The best order of 6 unequal parallel dipoles in a linear harmonic trap

6 classical particles move on the x axis: 4 of kind A (moment q = 1, trap energy 0.5x²), 1 of kind B (moment q = 2, trap energy x²) and 1 of kind C (moment q = 4, trap energy 2x²). A pair at distance r adds qq′/r³. Find the order in the ground state, and enclose its energy E₀.

Bounds, including the cost of other orders, are rounded outwards (lower ones down, upper ones up), and the closest rival's energy down and its slack up. Percentages come from the printed bounds.

Clusters first. Write each trap energy as kx²/2. The k total 10, so Lagrange's identity bounds the trap energy below by Σ_pairs kk′r²/20, and each pair can be minimized alone.
pair | number | energy | best r | minimum
AA | 6 | (1/20)r² + 1/r³ | 1.974 | 0.3248
AB | 4 | (1/10)r² + 2/r³ | 1.974 | 0.6497
AC | 4 | (1/5)r² + 4/r³ | 1.974 | 1.2994
BC | 1 | (2/5)r² + 8/r³ | 1.974 | 2.5987
So E₀ ≥ 12.34. The sum of a triple's three such pair energies has the minimum (certified as below) AAA 1.287 (×4), ABA 1.994 (×6), ACA 3.335 (×6), ACB 5.328 (×4). Each pair lies in 4 triples, and dividing the total by 4 gives E₀ ≥ 14.60. The 15 clusters of 4, divided by 6, give 17.55. The 6 clusters of 5, divided by 4, give 20.03.

In a fixed order each pair energy is convex in x′ − x, so it lies above its tangent at trial positions, a constant force 3qq′/r⁴. The particles then decouple. With G the net force on one from the others, minimizing kx²/2 − Gx gives E ≥ E_trial − Σ (kx − G)²/(2k) for that whole order. Take AABCAA at −3.01, −1.98, −0.89, 0.52, 1.82, 2.87. For each later particle, a row gives the distance, the pair energy and the force on that particle.
A₁ | 1.03, 0.9151, 2.665 | 2.12, 0.2099, 0.297 | 3.53, 0.0909, 0.077 | 4.83, 0.0089, 0.006 | 5.88, 0.0049, 0.003
A₂ | 1.09, 1.5444, 4.251 | 2.5, 0.256, 0.307 | 3.8, 0.0182, 0.014 | 4.85, 0.0088, 0.005
B₃ | 1.41, 2.8539, 6.072 | 2.71, 0.1005, 0.111 | 3.76, 0.0376, 0.03
C₄ | 1.3, 1.8207, 4.202 | 2.35, 0.3082, 0.393
A₅ | 1.05, 0.8638, 2.468
particle | G | kx | slack
A₁ | −3.048 | −3.01 | 0.00072
A₂ | −1.912 | −1.98 | 0.0023
B₃ | −1.665 | −1.78 | 0.0033
C₄ | 1.861 | 2.08 | 0.0060
A₅ | 1.865 | 1.82 | 0.0010
A₆ | 2.899 | 2.87 | 0.00042
The rows' pair energies sum to 1.2297 + 1.8274 + 2.992 + 2.1289 + 0.8638, and the trap adds 13.5978. The minimum for AABCAA is therefore in [22.625, 22.640].

trial for AABCAA | lower | upper | gap/E₀
equal spacing 1.2 from −3.1, matched to the equilibrium | 2 | 24 | 97%
equilibrium rounded to 0.1 | 22.18 | 22.66 | 2.1%
equilibrium rounded to 0.01 | 22.625 | 22.640 | 0.066%
equilibrium rounded to 0.001 | 22.63861 | 22.63880 | 0.00084%
Measured from the final upper bound, the cluster bounds leave 45%, 36%, 22% and 12%.

The closest rival, AAACBA, taken at −3.07, −2.05, −1.13, 0.09, 1.54, 2.78, has the unbalanced forces −0.05, 0.02, −0.018, 0.091, −0.021, 0.008, so it can't go below its energy less its slack, 22.883 − 0.003 = 22.88. Certifying all 15 orders (up to reflection) at their equilibria, in interval arithmetic, took 0.03 s.
rank | order | spacings | E, at least
1 | AABCAA | 1.03, 1.09, 1.40, 1.31, 1.05 | 22.63878
2 | AAACBA | 1.02, 0.92, 1.22, 1.45, 1.24 | 22.883
3 | AACABA | 1.05, 1.30, 1.20, 1.04, 1.22 | 23.070
4 | AAACAB | 1.02, 0.92, 1.22, 1.24, 1.11 | 23.76
5 | AAABCA | 1.01, 0.90, 1.02, 1.38, 1.48 | 23.81
6 | AABACA | 1.02, 1.07, 1.01, 1.19, 1.47 | 23.89
7 | AACAAB | 1.05, 1.30, 1.18, 0.87, 1.08 | 24.18
8 | ABAACA | 1.21, 1.01, 0.84, 1.17, 1.47 | 24.57
9 | AAAACB | 1.01, 0.90, 0.86, 1.18, 1.54 | 24.58
10 | ACAAAB | 1.47, 1.16, 0.83, 0.85, 1.06 | 25.78
11 | AAABAC | 1.00, 0.89, 1.00, 0.99, 1.19 | 26.23
12 | AAAABC | 1.00, 0.89, 0.84, 0.98, 1.39 | 26.46
13 | AABAAC | 1.01, 1.06, 0.98, 0.83, 1.18 | 26.56
14 | ABAAAC | 1.19, 1.00, 0.82, 0.82, 1.17 | 27.34
15 | BAAAAC | 1.05, 0.84, 0.81, 0.82, 1.17 | 28.61
The first equilibrium's energy is at most 22.63879. So 22.63878 ≤ E₀ ≤ 22.63879, and the ground state is AABCAA. Any inequivalent order costs at least 0.24 more, about 1.1% of E₀.